Consistent marginals for the spin-1 Heisenberg J₁–J₄ chain

Each site n ∈ ℤ has a spin Sₙ of length 1 (ħ = 1), and

H = Σₙ [Sₙ·Sₙ₊₁ + 1.5 Sₙ·Sₙ₊₄].

Bound the ground-state energy per site, e, by requiring a cluster's density matrix to look translation invariant.

Gaps and percentages come from the printed, rounded numbers, unless stated otherwise.

On S₁…S₅, sharing each term equally among its copies gives

K = (1/4) (S₁·S₂ + S₂·S₃ + S₃·S₄ + S₄·S₅) + (3/2) S₁·S₅,

whose translates add up to H. The lowest sectors of K begin at −3.683 for total spin 0 (6 multiplets), −3.792 for 1 (15) and −3.298 for 2 (15). So e ≥ −3.792 (bounds are verified and rounded outwards). Averaged over translations, the true state has the same reduced density matrix (marginal) on S₁…S₄ and S₂…S₅, and minimizing ⟨K⟩ under that condition raises the bound to −3.433. To see what matters, each row below requires one more operator to have the same mean on all its copies in the cluster. Each was picked for its gain and simplicity, from up to 13 tried at that step.

operator | copies' means in the previous optimal density matrix | e ≥ | part of the full gain so far | lost if only this row is dropped (from unrounded values)
Sₙ·Sₙ₊₁ | −0.16, −1.49, −1.49, −0.16 | −3.628 | 46% | 20%
Sₙ·Sₙ₊₂ | 0.03, −0.69, 0.03 | −3.462 | 92% | 15%
(Sₙ·Sₙ₊₂)² | 1.24, 1.11, 1.24 | −3.455 | 94% | 4%
{Sₙ₊₁·Sₙ, Sₙ·Sₙ₊₂} (anticommutator) | −1.02, −0.79, −0.31 | −3.446 | 96% | 2%
(Sₙ·Sₙ₊₁)² | 1.81, 1.76, 2.04, 1.82 | −3.442 | 97% | 1%

The multipliers of these conditions add terms that cancel between translates. Rounded, they give the certificate

K′ = 0.48 S₁·S₂ + 0.02 S₂·S₃ + 0.04 S₃·S₄ + 0.46 S₄·S₅ + 1.5 S₁·S₅ + 0.13 S₁·S₃ − 0.32 S₂·S₄ + 0.19 S₃·S₅ + 0.03 (S₁·S₃)² − 0.12 (S₂·S₄)² + 0.09 (S₃·S₅)² − 0.02 {S₂·S₁, S₁·S₃} − 0.01 {S₃·S₂, S₂·S₄} + 0.03 {S₄·S₃, S₃·S₅} − 0.01 (S₁·S₂)² − 0.01 (S₂·S₃)² + 0.02 (S₃·S₄)².

The lowest sectors of K′ begin at −3.442 for total spin 0, −3.456 for 1 and −3.444 for 2. So e ≥ −3.456. The last row's −3.442 uses the multipliers before rounding, and the full −3.433 uses all the conditions, in separate certificates.

Matrix-product states of bond dimension χ give e ≤ −2.207 (χ = 2), −2.312 (χ = 4), −2.471 (χ = 8), −2.609 (χ = 16) and −2.655 (χ = 32). The best product state found has −2.217, so the correlation energy is about 0.438. The table's three lower bounds impose no condition, equal means for the terms of H, and equal marginals. The gap from the third to −2.655 is given relative to the correlation energy.

cluster | states | no condition | terms of H | marginals | gap | time
S₁…S₅ | 243 | −3.792 | −3.628 | −3.433 | 178% | 0.2 s
S₁…S₆ | 729 | −3.606 | −3.411 | −3.389 | 168% | 0.3 s
S₁…S₇ | 2187 | −3.397 | −3.393 | −3.389 | 168% | 2 s

Hence −3.389 ≤ e ≤ −2.655. The lower bound comes from the marginals on S₁…S₇, by a separate certificate that is not printed. On S₁…S₇, operators outside H close 0.5% of the gap left at −3.393.

uncertified mean | optimum on 5 spins | on 7 | trial state
Sₙ·Sₙ₊₁ | −0.812 | −0.663 | −0.801
Sₙ·Sₙ₊₄ | −1.747 | −1.817 | −1.236
Sₙ·Sₙ₊₂ | 0.0004 | −0.002 | 0.011
(Sₙ·Sₙ₊₂)² | 1.302 | 1.322 | 1.277
{Sₙ₊₁·Sₙ, Sₙ·Sₙ₊₂} | −0.910 | −0.801 | −0.861
(Sₙ·Sₙ₊₁)² | 1.801 | 1.726 | 1.807

The optimum has entropy 3.80 bits on S₁…S₅ but 4.91 on S₁…S₄, a drop that no translation-invariant state can have. On S₁…S₇ the drop is 1.4 bits.

With coefficient g on O = Sₙ·Sₙ₊₄, equal marginals within S₁…S₆ and freshly optimized trial states with χ ≤ 16 give:

g | e ≥ | e ≤ | product state | gap | ⟨O⟩ at the optimum | in the trial state
0.375 | −1.554 | −1.428 | −1.120 | 41% | −1.134 | −0.534
0.75 | −2.091 | −1.744 | −1.477 | 130% | −1.604 | −1.008
1.5 | −3.389 | −2.609 | −2.217 | 199% | −1.815 | −1.201
2.25 | −4.784 | −3.520 | −2.964 | 227% | −1.894 | −1.233
3 | −6.221 | −4.396 | −3.712 | 267% | −1.933 | −1.231